The transverse-field Ising model on a triangulated polyhedron with 16 vertices, at Γ = 1

With Pauli matrices on 16 sites, H = C − Γ Σ Xᵢ and C = Σ J ZᵢZⱼ over 42 bonds:
J = 1 on 2–5, 2–13, 5–11, 7–8, 7–9, 8–16, 9–16, 11–13
J = −1 on the path 1–2–…–7, the path 8–9–…–16, 1–3, 1–8, 1–14, 2–14, 3–5, 3–7, 3–8, 4–6, 4–7, 5–13, 6–9, 6–10, 6–11, 8–14, 9–12, 10–12, 12–15, 12–16, 13–15, 14–16
Bound the lowest energy E₀.

Bounds are rounded outwards (lower ones down, upper ones up), and the values g(b) are rounded down before they are summed. Errors come from the printed bounds.

C is least, −26, in 2 configurations, such as all up, which frustrates 2–5, 2–13, 5–11, 7–8, 7–9, 8–16, 9–16, 11–13. So −26 − 16×1 = −42 ≤ E₀ ≤ −26. Give each site half of its bonds' energy, of size at most ½Σ|J|. Xᵢ anticommutes with that, so E₀ ≥ −4×√(1² + 2²) − 4×√(1² + 2.5²) − 8×√(1² + 3²) ≥ −45.013. That ignores frustration. Sharing out only 0.3C, and bounding the rest by C's minimum, E₀ ≥ −0.7×26 − 4×√(1² + 0.6²) − 4×√(1² + 0.75²) − 8×√(1² + 0.9²) ≥ −38.628.

No off-diagonal element is positive, so E₀ ≥ min Hψ/ψ over configurations, for any ψ > 0 (Barta). Take ψ = r^(C/2) with r = 0.71. If flipping site i raises C by 2bᵢ, then Hψ/ψ = Σ g(bᵢ) with g(b) = −b/2 − 0.71ᵇ, which is at least −3.129 at b = 6, −2.681 at 5, −2.255 at 4, −1.858 at 3, −1.505 at 2, −1.21 at 1, −1 at 0, −0.909 at −1, −0.984 at −2, −1.294 at −3, −1.936 at −4, −3.043 at −5, −4.807 at −6. The worst configuration at 7 of the 24 values of C:
C | configurations | down spins of the worst | Hψ/ψ
−26 | 2 | {} | 4g(6) + 4g(4) + 4g(2) + 4g(1) ≥ −32.396
−24 | 8 | {2} | 2g(6) + 7g(4) + 3g(2) + 3g(1) + g(−1) ≥ −31.097
−22 | 24 | {5} | 2g(6) + 5g(4) + 2g(3) + 3g(2) + 2g(1) + g(0) + g(−2) ≥ −30.168
−10 | 2524 | {2,5,11} | 4g(4) + 7g(2) + 2g(1) + 2g(−3) + g(−6) ≥ −29.37
−2 | 6872 | {3,6} | 2g(6) + g(4) + 3g(2) + g(1) + 3g(0) + 2g(−1) + g(−2) + g(−3) + 2g(−6) ≥ −30.948
6 | 5970 | {1,3,4,5,6,8,10,12,14,15} | 2g(4) + 3g(2) + 4g(0) + g(−2) + 4g(−3) + 2g(−6) ≥ −28.799
22 | 32 | {3,6,12,14} | 4g(0) + 4g(−2) + 4g(−3) + 4g(−6) ≥ −32.34
The other 17 values of C give at least −30.962, so Barta's bound is E₀ ≥ −32.396.

The eigenvector certifies −29.46141 ≤ E₀ ≤ −29.46140. It has mean X ≈ 0.40, and weight ≈ 0.39 on the 2 minima of C. Optimized Barta and Rayleigh bounds, with sizes counted after symmetry, and errors from that upper end relative to the 3.4614 that it gains below −26:
  log ψ ∝ C (1 parameter, 0.1 s): −32.383 (84%) and −28.281 (34%)
  a weight per bond (7 parameters, 0.2 s): −30.222 (22%) and −29.108 (10%)
  + ZᵢZⱼ at distance 2 (18 parameters, 0.2 s): −29.810 (10%) and −29.366 (2.8%)
  + all ZᵢZⱼ (23 parameters, 0.3 s): −29.768 (8.9%) and −29.389 (2.1%)
  + any function of each bᵢ (36 parameters, 1 s): −29.518 (1.6%) and −29.442 (0.56%)
Minimizing ⟨H⟩ subject only to ⟨O†O⟩ ≥ 0 needs no enumeration. It gives −31.160 (49%; 73 moments) with O spanned by 1 and single Paulis, −30.331 (25%; 245 moments, 0.1 s) with bond ZZ too and −29.482 (0.60%; 2285 moments, 11 s) with all bond strings.

The two simple lower bounds at other fields, each retuned, with wC shared out among the sites and the rest bounded by C's minimum:
Γ | w | anticommutation ≥ | r | Barta ≥ | E₀ ≤
0.25 | 0.1 | −29.22 | 0.545 | −26.96 | −26.23
3 | 0.9 | −63.89 | 0.8555 | −56.19 | −52.05
10 | 1 | −165.55 | 0.9513 | −162.66 | −161.09